Charge transfer with four strictly correlated electrons on 11 sites of a square lattice

A finite lattice model has four electrons, at most one per site. The sites are A (1,0), B (2,0), C (3,0), D (0,1), E (1,1), F (2,1), G (3,1), H (0,2), J (2,2), K (3,2), L (2,3):

    A B C
  D E F G
  H   J K
      L

The screened pair energy 100 exp(−r/5)/r is rounded to w = 82, 53, 34, 29, 20, 18, 17, 13 at squared distances r² = 1, 2, 4, 5, 8, 9, 10, 13. For 0 ≤ x ≤ 0.8 the mean occupations are ρ = A 0.2, B 1 − x, C 0.3, D 0.1, E 0.1 + x, F 0.4, G 0.4, H x, J 0.4, K 0.8 − x, L 0.3. A plan is a mixture of configurations (lists of occupied sites) with these means, and V(x) is the least mean repulsion of any plan.

The pair energies are
   B  C  D  E  F  G  H  J  K  L
A 82 34 53 82 53 29 29 29 20 17
B    82 29 53 82 53 20 34 29 18
C       17 29 53 82 13 29 34 17
D          82 34 18 82 29 17 20
E             82 34 53 53 29 29
F                82 29 82 53 34
G                   17 53 82 29
H                      34 18 29
J                         82 82
K                            53

Lower bounds. For a potential u on the sites, let c be the least of repulsion minus summed u over the 330 configurations. Averaging over a plan gives V(x) ≥ c + Σ u_i ρ_i(x), a line of slope u_E + u_H − u_B − u_K. Each u below is optimal at the stated x, and a configuration that attains c is in brackets.
1. At x = 0, u = (73, 159, 102, 9, 61, 138, 126, 0, 95, 107, 38) has c = 280 − 453 = −173 (ABGJ) and Σuρ = 451.8 − 205x, so V ≥ 278.8 − 205x.
2. At x = 0.8, u = (44, 39, 3, 35, 109, 101, 36, 15, 53, 8, 0) has c = 211 − 180 = 31 (ADFL) and Σuρ = 145.5 + 77x, so V ≥ 176.5 + 77x.
3. Lines 1 and 2 cross at x ≈ 0.36, where u = (38, 67, 36, 5, 69, 104, 50, 0, 79, 45, 15) has c = 208 − 193 = 15 (ACFL) and Σuρ = 226.5 − 43x, so V ≥ 241.5 − 43x.
4. Lines 1 and 3 cross at x ≈ 0.23, where u = (47, 114, 83, 5, 69, 127, 83, 0, 102, 78, 38) has c = 247 − 335 = −88 (ACFK) and Σuρ = 354.3 − 123x, so V ≥ 266.3 − 123x.
5. Lines 2 and 3 cross at x ≈ 0.54, where u = (22, 50, 14, 14, 83, 111, 47, 14, 64, 19, 0) has c = 202 − 166 = 36 (AFHK) and Σuρ = 172.3 + 28x, so V ≥ 208.3 + 28x.
6. Lines 1 and 4 cross at x ≈ 0.15, where u = (69, 136, 84, 5, 69, 127, 108, 0, 103, 103, 39) has c = 280 − 416 = −136 (ABGJ) and Σuρ = 411.7 − 170x, so V ≥ 275.7 − 170x.
7. Lines 3 and 4 cross at x = 0.31, where u = (47, 76, 45, 5, 69, 104, 59, 0, 79, 54, 15) has c = 247 − 250 = −3 (ACFK) and Σuρ = 250.8 − 61x, so V ≥ 247.8 − 61x.
8. Lines 3 and 5 cross at x ≈ 0.47, where u = (26, 54, 24, 0, 69, 97, 39, 0, 73, 34, 9) has c = 168 − 123 = 45 (ACHJ) and Σuρ = 186.8 − 19x, so V ≥ 231.8 − 19x.
9. Lines 2 and 5 cross at x ≈ 0.65, where u = (50, 50, 14, 34, 103, 111, 47, 14, 64, 11, 0) has c = 211 − 195 = 16 (ADFL) and Σuρ = 175.5 + 56x, so V ≥ 191.5 + 56x.
10. Lines 1 and 6 cross at x ≈ 0.09, where u = (69, 155, 102, 5, 61, 138, 126, 0, 95, 103, 38) has c = 280 − 445 = −165 (ABGJ) and Σuρ = 443.4 − 197x, so V ≥ 278.4 − 197x.
11. Lines 4 and 7 cross at x ≈ 0.30, where u = (47, 113, 82, 5, 69, 127, 82, 0, 102, 77, 38) has c = 247 − 333 = −86 (ACFK) and Σuρ = 351.8 − 121x, so V ≥ 265.8 − 121x.
12. Lines 3 and 8 cross at x ≈ 0.40, where u = (27, 56, 25, 0, 69, 98, 39, 0, 73, 34, 9) has c = 168 − 125 = 43 (ACHJ) and Σuρ = 189.7 − 21x, so V ≥ 232.7 − 21x.
13. Lines 2 and 9 cross at x ≈ 0.71, where u = (47, 42, 6, 35, 109, 104, 39, 15, 56, 11, 0) has c = 211 − 186 = 25 (ADFL) and Σuρ = 156 + 71x, so V ≥ 181 + 71x.

Upper bounds. At both ends, and wherever the highest line changes, a plan attains it:
x = 0: 0.3 BFKL + 0.2 ABGJ + 0.2 BCJK + 0.1 BCFK + 0.1 BDGK + 0.1 BEGK costs 0.3·269 + 0.2·280 + 0.2·290 + 0.1·333 + 0.1·228 + 0.1·280 = 278.8.
Lines 1 and 10, x = 0.4/8 = 0.05: 0.3 BFKL + 0.15 ABGJ + 0.15 BCJK + 0.1 BDGJ + 0.1 BEGK + 0.05 ACFK + 0.05 BCEK + 0.05 BCFK + 0.05 BGHK costs 0.3·269 + 0.15·280 + 0.15·290 + 0.1·216 + 0.1·280 + 0.05·247 + 0.05·256 + 0.05·333 + 0.05·219 = 268.55.
Lines 10 and 6, x = 2.7/27 = 0.1: 0.3 BFKL + 0.1 ABGJ + 0.1 ACFK + 0.1 BCEK + 0.1 BCJK + 0.1 BDGJ + 0.1 BEGK + 0.1 BGHJ costs 0.3·269 + 0.1·280 + 0.1·247 + 0.1·256 + 0.1·290 + 0.1·216 + 0.1·280 + 0.1·211 = 258.7.
Lines 6 and 4, x = 9.4/47 = 0.2: 0.2 ACFK + 0.2 BFKL + 0.2 BGHJ + 0.1 BCEK + 0.1 BDGJ + 0.1 BEGJ + 0.1 BEKL costs 0.2·247 + 0.2·269 + 0.2·211 + 0.1·256 + 0.1·216 + 0.1·280 + 0.1·211 = 241.7.
Lines 4 and 11, x = 0.5/2 = 0.25: 0.2 ACFK + 0.15 BEKL + 0.15 BGHJ + 0.1 BDGJ + 0.1 BEGJ + 0.1 BFKL + 0.05 BCEJ + 0.05 BEGL + 0.05 BFHK + 0.05 CFHK costs 0.2·247 + 0.15·211 + 0.15·211 + 0.1·216 + 0.1·280 + 0.1·269 + 0.05·280 + 0.05·216 + 0.05·231 + 0.05·200 = 235.55.
Lines 11 and 7, x = 18/60 = 0.3: 0.2 BEGJ + 0.2 BEKL + 0.1 ACFK + 0.1 ACFL + 0.1 BDGJ + 0.1 BFHK + 0.1 BGHJ + 0.1 CFHK costs 0.2·280 + 0.2·211 + 0.1·247 + 0.1·208 + 0.1·216 + 0.1·231 + 0.1·211 + 0.1·200 = 229.5.
Lines 7 and 3, x = 6.3/18 = 0.35: 0.25 BEGJ + 0.15 BEKL + 0.15 CFHK + 0.1 ACFL + 0.1 BDGJ + 0.1 BFHK + 0.05 ACHJ + 0.05 AFHK + 0.05 BEGL costs 0.25·280 + 0.15·211 + 0.15·200 + 0.1·208 + 0.1·216 + 0.1·231 + 0.05·168 + 0.05·202 + 0.05·216 = 226.45.
Lines 3 and 12, x = 8.8/22 = 0.4: 0.3 BEGJ + 0.1 ACHJ + 0.1 AFHK + 0.1 BEGL + 0.1 BEKL + 0.1 BFHK + 0.1 CDFL + 0.1 CFHK costs 0.3·280 + 0.1·168 + 0.1·202 + 0.1·216 + 0.1·211 + 0.1·231 + 0.1·175 + 0.1·200 = 224.3.
Lines 12 and 8, x = 0.9/2 = 0.45: 0.25 BEGJ + 0.15 AFHK + 0.1 BEHK + 0.1 BGHJ + 0.1 CDFL + 0.1 CEFL + 0.05 ACHJ + 0.05 BEGL + 0.05 BEKL + 0.05 CFHK costs 0.25·280 + 0.15·202 + 0.1·202 + 0.1·211 + 0.1·175 + 0.1·244 + 0.05·168 + 0.05·216 + 0.05·211 + 0.05·200 = 223.25.
Lines 8 and 5, x = 23.5/47 = 0.5: 0.2 AFHK + 0.2 BEGJ + 0.1 BEGL + 0.1 BEHK + 0.1 BGHJ + 0.1 CDFL + 0.1 CEFL + 0.1 CEHJ costs 0.2·202 + 0.2·280 + 0.1·216 + 0.1·202 + 0.1·211 + 0.1·175 + 0.1·244 + 0.1·211 = 222.3.
Lines 5 and 9, x = 16.8/28 = 0.6: 0.2 AFHK + 0.1 BEGH + 0.1 BEGJ + 0.1 BEGL + 0.1 BEHJ + 0.1 CDFL + 0.1 CEFL + 0.1 CEHJ + 0.1 EGHJ costs 0.2·202 + 0.1·230 + 0.1·280 + 0.1·216 + 0.1·247 + 0.1·175 + 0.1·244 + 0.1·211 + 0.1·244 = 225.1.
Lines 9 and 13, x = 10.5/15 = 0.7: 0.2 BEGH + 0.2 CEFL + 0.2 EGHJ + 0.1 ADFL + 0.1 AFHK + 0.1 BEHJ + 0.1 CEHJ costs 0.2·230 + 0.2·244 + 0.2·244 + 0.1·211 + 0.1·202 + 0.1·247 + 0.1·211 = 230.7.
Lines 13 and 2, x = 4.5/6 = 0.75: 0.2 EGHJ + 0.15 BEGH + 0.1 ADFL + 0.1 BEHJ + 0.1 CEFH + 0.1 CEFL + 0.1 CEHJ + 0.05 AEGL + 0.05 AFHL + 0.05 EFHK costs 0.2·244 + 0.15·230 + 0.1·211 + 0.1·247 + 0.1·259 + 0.1·244 + 0.1·211 + 0.05·220 + 0.05·191 + 0.05·264 = 234.25.
x = 0.8: 0.2 CEFH + 0.2 EGHJ + 0.1 ADFL + 0.1 AEGL + 0.1 BEGH + 0.1 BEHJ + 0.1 CEHJ + 0.1 EFHL costs 0.2·259 + 0.2·244 + 0.1·211 + 0.1·220 + 0.1·230 + 0.1·247 + 0.1·211 + 0.1·256 = 238.1.
Mixing neighbouring plans attains it in between, so V is exact throughout. Its greatest sag below its end-to-end chord is 34.54, and relative to that the largest gap was 62% with 2 lines, 18% with 3, 15% with 4, 6.5% with 5, 4.4% with 6 or 7, 4.0% with 8, 0.89% with 9 and 0.62% with 10 to 12.

At a kink two potentials are optimal, so their difference stops a combination of counts n from fluctuating:
x | slope | in every optimal plan
0.05 | −205 → −197 | n(ABDK) = 2
0.1 | −197 → −170 | 8n(EJ) + n(L) − 11n(F) − 18n(CG) − 19n(B) = −29, and also n(EFJ) = 1
0.2 | −170 → −123 | 25n(GK) + 22n(AB) + n(CJL) = 48, and also n(AB) = 1
0.25 | −123 → −121 | n(BCGK) = 2
0.3 | −121 → −61 | 23n(ADEH) − 14n(BC) = 9
0.35 | −61 → −43 | n(ABCGK) = 2
0.4 | −43 → −21 | 11n(EH) + 6n(D) + 5n(FJL) = 16, and also n(DEH) = 1
0.45 | −21 → −19 | 2n(B) + n(ACF) = 2
0.5 | −19 → 28 | 29n(K) + 24n(C) + 23n(JL) + 18n(AB) + 6n(G) = 47, and also n(ABC) = 1
0.6 | 28 → 56 | 7n(A) + 5n(DE) − 2n(K) = 5, and also n(ADE) = 1
0.7 | 56 → 71 | 14n(E) + 9n(DH) + 8n(KL) + 5n(A) + n(F) = 23, and also n(AE) = 1
0.75 | 71 → 77 | n(DEHL) = 2
For any bias b between −121 and −61, V(x) − bx is least at x = 0.3.